Adding strictly correlated electrons to 5 sites of a square lattice

A finite lattice model has any number of electrons, at most one per site. The sites are A (0,0), B (1,0), C (2,0), D (2,1), E (2,2):

  A B C
      D
      E

The screened pair energy 200 exp(−r/3)/r is rounded to w = 143, 88, 51, 42, 28 at squared distances r² = 1, 2, 4, 5, 8. For 0 ≤ x ≤ 0.8 the mean occupations are ρ = A 0.6, B 0.1 + x, C 0.9, D x, E 0.2 + x. A plan is a mixture of configurations (lists of occupied sites) with these means, and V(x) is the least mean repulsion of any plan.

The pair energies are
    B   C   D   E
A 143  51  42  28
B     143  88  42
C         143  51
D             143

Lower bounds. For a potential u on the sites, let c be the least of repulsion minus summed u over the 32 configurations. Averaging over a plan gives V(x) ≥ c + Σ u_i ρ_i(x), a line of slope u_B + u_D + u_E. Each u below is optimal at the stated x, and a configuration that attains c is in brackets.
1. At x = 0, u = (51, 143, 152, 97, 51) has c = 51 − 203 = −152 (AC) and Σuρ = 191.9 + 291x, so V ≥ 39.9 + 291x.
2. At x = 0.8, u = (264, 416, 388, 416, 264) has c = 874 − 1748 = −874 (ABCDE) and Σuρ = 602 + 1096x, so V ≥ −272 + 1096x.
3. Lines 1 and 2 cross at x ≈ 0.39, where u = (185, 291, 254, 199, 93) has c = 273 − 675 = −402 (ABD) and Σuρ = 387.3 + 583x, so V ≥ −14.7 + 583x.
4. Lines 1 and 3 cross at x ≈ 0.19, where u = (79, 171, 226, 171, 79) has c = 130 − 384 = −254 (ACE) and Σuρ = 283.7 + 421x, so V ≥ 29.7 + 421x.
5. Lines 2 and 3 cross at x ≈ 0.50, where u = (222, 360, 332, 360, 222) has c = 458 − 1136 = −678 (ABCE) and Σuρ = 512.4 + 942x, so V ≥ −165.6 + 942x.
6. Lines 1 and 4 cross at x ≈ 0.08, where u = (79, 171, 180, 125, 79) has c = 130 − 338 = −208 (ACE) and Σuρ = 242.3 + 375x, so V ≥ 34.3 + 375x.
7. Lines 3 and 4 cross at x ≈ 0.27, where u = (93, 199, 254, 199, 93) has c = 236 − 546 = −310 (ACD) and Σuρ = 322.9 + 491x, so V ≥ 12.9 + 491x.
8. Lines 3 and 5 cross at x ≈ 0.42, where u = (222, 328, 291, 319, 213) has c = 458 − 1054 = −596 (ABCE) and Σuρ = 470.5 + 860x, so V ≥ −125.5 + 860x.
9. Lines 2 and 5 cross at x ≈ 0.69, where u = (222, 374, 346, 374, 236) has c = 458 − 1178 = −720 (ABCE) and Σuρ = 529.2 + 984x, so V ≥ −190.8 + 984x.
10. Lines 4 and 7 cross at x = 0.24, where u = (93, 185, 240, 185, 79) has c = 236 − 518 = −282 (ACD) and Σuρ = 306.1 + 449x, so V ≥ 24.1 + 449x.
11. Lines 5 and 8 cross at x ≈ 0.49, where u = (222, 328, 300, 328, 222) has c = 458 − 1072 = −614 (ABCE) and Σuρ = 480.4 + 878x, so V ≥ −133.6 + 878x.
12. Lines 2 and 9 cross at x ≈ 0.73, where u = (236, 388, 360, 388, 236) has c = 610 − 1372 = −762 (ABCD) and Σuρ = 551.6 + 1012x, so V ≥ −210.4 + 1012x.

Upper bounds. At both ends, and wherever the highest line changes, a plan attains it:
x = 0: 0.6 AC + 0.2 C + 0.1 BE + 0.1 CE costs 0.6·51 + 0.2·0 + 0.1·42 + 0.1·51 = 39.9.
Lines 1 and 6, x = 5.6/84 = 1/15: 0.6 AC + 7/30 CE + 1/15 BC + 1/15 BD + 1/30 BE costs 0.6·51 + (7/30)·51 + (1/15)·143 + (1/15)·88 + (1/30)·42 = 59.3.
Lines 6 and 4, x = 4.6/46 = 0.1: 0.5 AC + 0.2 CE + 0.1 ACE + 0.1 BC + 0.1 BD costs 0.5·51 + 0.2·51 + 0.1·130 + 0.1·143 + 0.1·88 = 71.8.
Lines 4 and 10, x = 5.6/28 = 0.2: 0.4 ACE + 0.2 AC + 0.2 BC + 0.1 BD + 0.1 CD costs 0.4·130 + 0.2·51 + 0.2·143 + 0.1·88 + 0.1·143 = 113.9.
Lines 10 and 7, x = 11.2/42 = 4/15: 7/15 ACE + 4/15 BC + 2/15 ACD + 0.1 BD + 1/30 CD costs (7/15)·130 + (4/15)·143 + (2/15)·236 + 0.1·88 + (1/30)·143 = 863/6.
Lines 7 and 3, x = 27.6/92 = 0.3: 0.4 ACE + 0.2 ACD + 0.2 BC + 0.1 BCE + 0.1 BD costs 0.4·130 + 0.2·236 + 0.2·143 + 0.1·236 + 0.1·88 = 160.2.
Lines 3 and 8, x = 110.8/277 = 0.4: 0.4 BCE + 0.3 ACD + 0.2 ACE + 0.1 ABD costs 0.4·236 + 0.3·236 + 0.2·130 + 0.1·273 = 218.5.
Lines 8 and 11, x = 8.1/18 = 0.45: 0.4 BCE + 0.35 ACD + 0.1 ABDE + 0.1 ACE + 0.05 ABCE costs 0.4·236 + 0.35·236 + 0.1·486 + 0.1·130 + 0.05·458 = 261.5.
Lines 11 and 5, x = 32/64 = 0.5: 0.4 BCE + 0.3 ACD + 0.1 ABCE + 0.1 ABDE + 0.1 ACDE costs 0.4·236 + 0.3·236 + 0.1·458 + 0.1·486 + 0.1·458 = 305.4.
Lines 5 and 9, x = 25.2/42 = 0.6: 0.3 ACDE + 0.2 ABCE + 0.2 BCD + 0.2 BCE + 0.1 ABDE costs 0.3·458 + 0.2·458 + 0.2·374 + 0.2·236 + 0.1·486 = 399.6.
Lines 9 and 12, x = 19.6/28 = 0.7: 0.3 ABCE + 0.3 BCDE + 0.2 ACDE + 0.1 ABDE + 0.1 BCD costs 0.3·458 + 0.3·610 + 0.2·458 + 0.1·486 + 0.1·374 = 498.
Lines 12 and 2, x = 61.6/84 = 11/15: 0.4 BCDE + 4/15 ABCE + 1/6 ACDE + 0.1 ABDE + 1/15 ABCD costs 0.4·610 + (4/15)·458 + (1/6)·458 + 0.1·486 + (1/15)·610 = 7976/15.
x = 0.8: 0.4 BCDE + 0.2 ABCDE + 0.2 ABCE + 0.1 ABDE + 0.1 ACDE costs 0.4·610 + 0.2·874 + 0.2·458 + 0.1·486 + 0.1·458 = 604.8.
Mixing neighbouring plans attains it in between, so V is exact throughout. Its greatest sag below its end-to-end chord is 103.85, and relative to that the largest gap was 56% with 2 lines, 28% with 3 or 4, 5.4% with 5 to 7, 3.7% with 8, 1.1% with 9, 0.68% with 10 and 0.67% with 11.

At a kink two potentials are optimal, so their difference stops a combination of counts n from fluctuating:
x | slope | in every optimal plan
1/15 | 291 → 375 | n(ABCDE) = 2
0.1 | 375 → 421 | n(CD) = 1
0.2 | 421 → 449 | n(ABCD) = 2
4/15 | 449 → 491 | n(BCDE) = 2
0.3 | 491 → 583 | n(AB) = 1
0.4 | 583 → 860 | 120n(DE) + 37n(ABC) = 194
0.45 | 860 → 878 | n(CDE) = 2
0.5 | 878 → 942 | n(BCD) = 2
0.6 | 942 → 984 | n(BCDE) = 3
0.7 | 984 → 1012 | n(ABCD) = 3
11/15 | 1012 → 1096 | n(ABCDE) = 4
For any bias b between 583 and 860, V(x) − bx is least at x = 0.4. Of the slope's overall rise of 805, the kinks where the total number is sharp carry 84 at x = 1/15 (two electrons), 277 at x = 0.4 (three electrons) and 84 at x = 11/15 (four electrons).